Electrons at fillings 2/11, 3/10 and 4/9 of graphene's N = 2 Landau level, with Yukawa repulsion

Spin-polarized electrons on the infinite plane are confined to graphene's N = 2 Landau level, with ν particles per flux quantum. Lengths are in magnetic lengths ℓ, and energies in e²/ℓ. The pair potential is v(r) = exp(−r)/r, with transform v̂(k) = 2π/√(k² + 1). The level's form factor is F = 1 − (3/4)x + (1/16)x², with x = k². We bound ε, the least interaction energy per particle less the uniform mean field, in this projected model.

Bounds are rounded outwards: lower ones and their terms down, and upper ones (the trial states' energies) up. Gaps and percentages come from the printed numbers.

The guiding centres Rⱼ have a structure factor s = ⟨|Σⱼ exp(ik·Rⱼ)|²⟩/N ≥ 0, averaged over angles and without the mean density's peak. Write x = k² and [f] = ∫s f exp(−x/2) dx. A particle has on average aₘ = 2ν − 2(−1)ᵐ + [Lₘ] ≥ 0 partners of relative angular momentum m, with Laguerre's Lₘ(x). The statistics make aₘ = 0 for even m. With U = (1 − (3/4)x + (1/16)x²)² v̂/(4π), ε = ε₀ + [U]/2, where ε₀ = −½∫U exp(−x/2) dx = −0.14864, rounded down. Since s ≥ 0, any W ≤ U has [W] ≤ [U]. A certificate is a W whose moment the constraints bound from below. Interval arithmetic proves each inequality for all x > 0.

Those are the pair constraints. For three-fermion operators O, ⟨O†O + OO†⟩ ≥ 0 gives matrix conditions on the same unknowns. T2 is for a pair with odd m and a hole with angular momentum j about it, up to some m + j. Its diagonal is aₘ/4 + [ψ] ≥ 1, where ψ = 2(i!/(i + l)!) xˡ Lᵢ⁽ˡ⁾(x)² exp(−x/2), i = min(m, j) and l = |m − j|. T1 is for three particles, up to some total angular momentum, and starts with 3a₁ + a₃ ≥ 16 − 16/(3ν).

ν = 2/11.
W = 0.1084L₀ + 0.0294L₁ + 0.0611L₂ + 0.0489L₃ + 0.025L₄ + 0.0051L₅ = 0.2779 − 0.4238x + 0.4088x²/2 − 0.1999x³/6 + 0.0505x⁴/24 − 0.0051x⁵/120 ≤ U

x | 0.5 | 1 | 1.4 | 2 | 4 | 5.4 | 7 | 10
U | 0.1675 | 0.0345 | 0.0017 | 0.0180 | 0.2236 | 0.2978 | 0.2493 | 0.0094
W | 0.1131 | 0.0272 | 0.0016 | 0.0137 | 0.2160 | 0.2975 | 0.2371 | −0.0451

So [W] = 0.2222 − 0.5558ν + 0.0294a₁ + 0.0489a₃ + 0.0051a₅, and ε ≥ −0.14864 + 0.06057 = −0.08807.

ν = 3/10.
W = 0.0638L₀ + 0.042L₂ + 0.0367L₃ + 0.0188L₄ + 0.0024L₅ = 0.1637 − 0.2813x + 0.2889x²/2 − 0.1359x³/6 + 0.0308x⁴/24 − 0.0024x⁵/120 ≤ U

x | 0.5 | 1 | 1.9 | 4 | 7 | 10 | 16.3
U | 0.1675 | 0.0345 | 0.0117 | 0.2236 | 0.2493 | 0.0094 | 3.480
W | 0.0564 | 0.0055 | 0.0116 | 0.2082 | 0.2488 | −0.0210 | 3.445

So [W] = 0.171 − 0.3274ν + 0.0367a₃ + 0.0024a₅, and ε ≥ −0.14864 + 0.03639 = −0.11225.

ν = 4/9.
W = 0.0581L₀ + 0.038L₂ + 0.0321L₃ + 0.0159L₄ + 0.0014L₅ = 0.1455 − 0.2429x + 0.2437x²/2 − 0.1097x³/6 + 0.0229x⁴/24 − 0.0014x⁵/120 ≤ U

x | 0.5 | 1 | 1.7 | 4 | 8.4 | 15 | 21.2
U | 0.1675 | 0.0345 | 0.0027 | 0.2236 | 0.1292 | 1.817 | 18.46
W | 0.0523 | 0.0071 | 0.0027 | 0.1857 | 0.1289 | 1.657 | 18.33

So [W] = 0.157 − 0.291ν + 0.0321a₃ + 0.0014a₅, and ε ≥ −0.14864 + 0.01383 = −0.13481.

Upper bounds come from Hartree–Fock states. Uniform occupation gives νε₀, and each density wave adds its direct energy less its exchange. Laughlin's 1/p state has aₘ = 0 for m < p, so its energy is at most the largest that the constraints then allow. One crystal that converged poorly, and one with nearly the same aₘ as another, are left out.

State | ν = 2/11 | ν = 3/10 | ν = 4/9
uniform occupation | −0.0270 | −0.0445 | −0.0660
stripes | −0.0636 (period 5.3) | −0.0832 (period 5.3) | −0.1022 (period 5.6)
triangular Wigner crystal | −0.0762 | −0.0792 | −0.0800
triangular crystal of 2-particle bubbles | −0.0534 | −0.0910 | −0.1014
Laughlin fluid | −0.0497 (1/5 with quasiholes) | −0.0114 (1/3 with quasiholes) | –
triangular crystal of 3-particle bubbles | – | −0.0693 | −0.0993
triangular crystal of 4-particle bubbles | – | – | −0.0904
domains of Laughlin's 1/3 and 2/3 | – | – | −0.0304

Optimized lower bounds follow, first from the pair constraints up to a given m, and last with one group of them left out.

Constraints | ν = 2/11 | ν = 3/10 | ν = 4/9 | Time
s ≥ 0 alone | −0.1487 | −0.1487 | −0.1487 | –
m ≤ 1 | −0.1487 | −0.1487 | −0.1487 | 0.02 s
m ≤ 3 | −0.1252 | −0.1356 | −0.1452 | 0.04 s
m ≤ 5 | −0.0880 | −0.1122 | −0.1348 | 0.05 s
m ≤ 7 | −0.0849 | −0.1120 | −0.1329 | 0.05 s
m ≤ 11 | −0.0846 | −0.1115 | −0.1328 | 0.05 s
m ≤ 15 | −0.0845 | −0.1112 | −0.1326 | 0.08 s
m ≤ 19 | −0.0844 | −0.1110 | −0.1325 | 0.1 s
pairs and T1 to 15 | −0.0844 | −0.1110 | −0.1273 | 0.2 s
pairs and T2 to 4 | −0.0844 | −0.1110 | −0.1320 | 0.09 s
pairs and T2 to 10 | −0.0844 | −0.1085 | −0.1230 | 0.2 s
pairs and T1 to 15 and T2 to 16 | −0.0840 | −0.1051 | −0.1203 | 0.7 s
m ≤ 19 without the statistics' zeros | −0.0845 | −0.1118 | −0.1346 | –
m ≤ 19 without aₘ ≥ 0 | −0.1464 | −0.1467 | −0.1471 | –

With gaps relative to the best trial state's gain over uniform occupation:
At ν = 2/11, −0.0840 ≤ ε ≤ −0.0762 (16%); T1 and T2 close 4.9% of the gap that pairs leave.
At ν = 3/10, −0.1051 ≤ ε ≤ −0.0910 (30%); T1 and T2 close 30% of the gap that pairs leave.
At ν = 4/9, −0.1203 ≤ ε ≤ −0.1022 (50%); T1 and T2 close 40% of the gap that pairs leave.

The first amplitudes at the relaxations' optima are uncertified, and 0 means under 0.0005.

m | 1 | 3 | 5 | 7
pseudopotential Vₘ | 0.0710 | 0.0740 | 0.0192 | 0.00626
ν = 2/11: aₘ with pair constraints | 0 | 0 | 0 | 0
with T1 and T2 | 0 | 0 | 0 | 0.56
in the best trial state | 0.01 | 0.09 | 0.46 | 1.09
ν = 3/10: aₘ with pair constraints | 0.54 | 0 | 0 | 5.58
with T1 and T2 | 0.57 | 0 | 1.44 | 1.90
in the best trial state | 1.02 | 0.20 | 0.73 | 1.33
ν = 4/9: aₘ with pair constraints | 1.46 | 0 | 2.06 | 4.67
with T1 and T2 | 1.44 | 0.38 | 2.71 | 1.61
in the best trial state | 1.51 | 1.05 | 1.59 | 2.07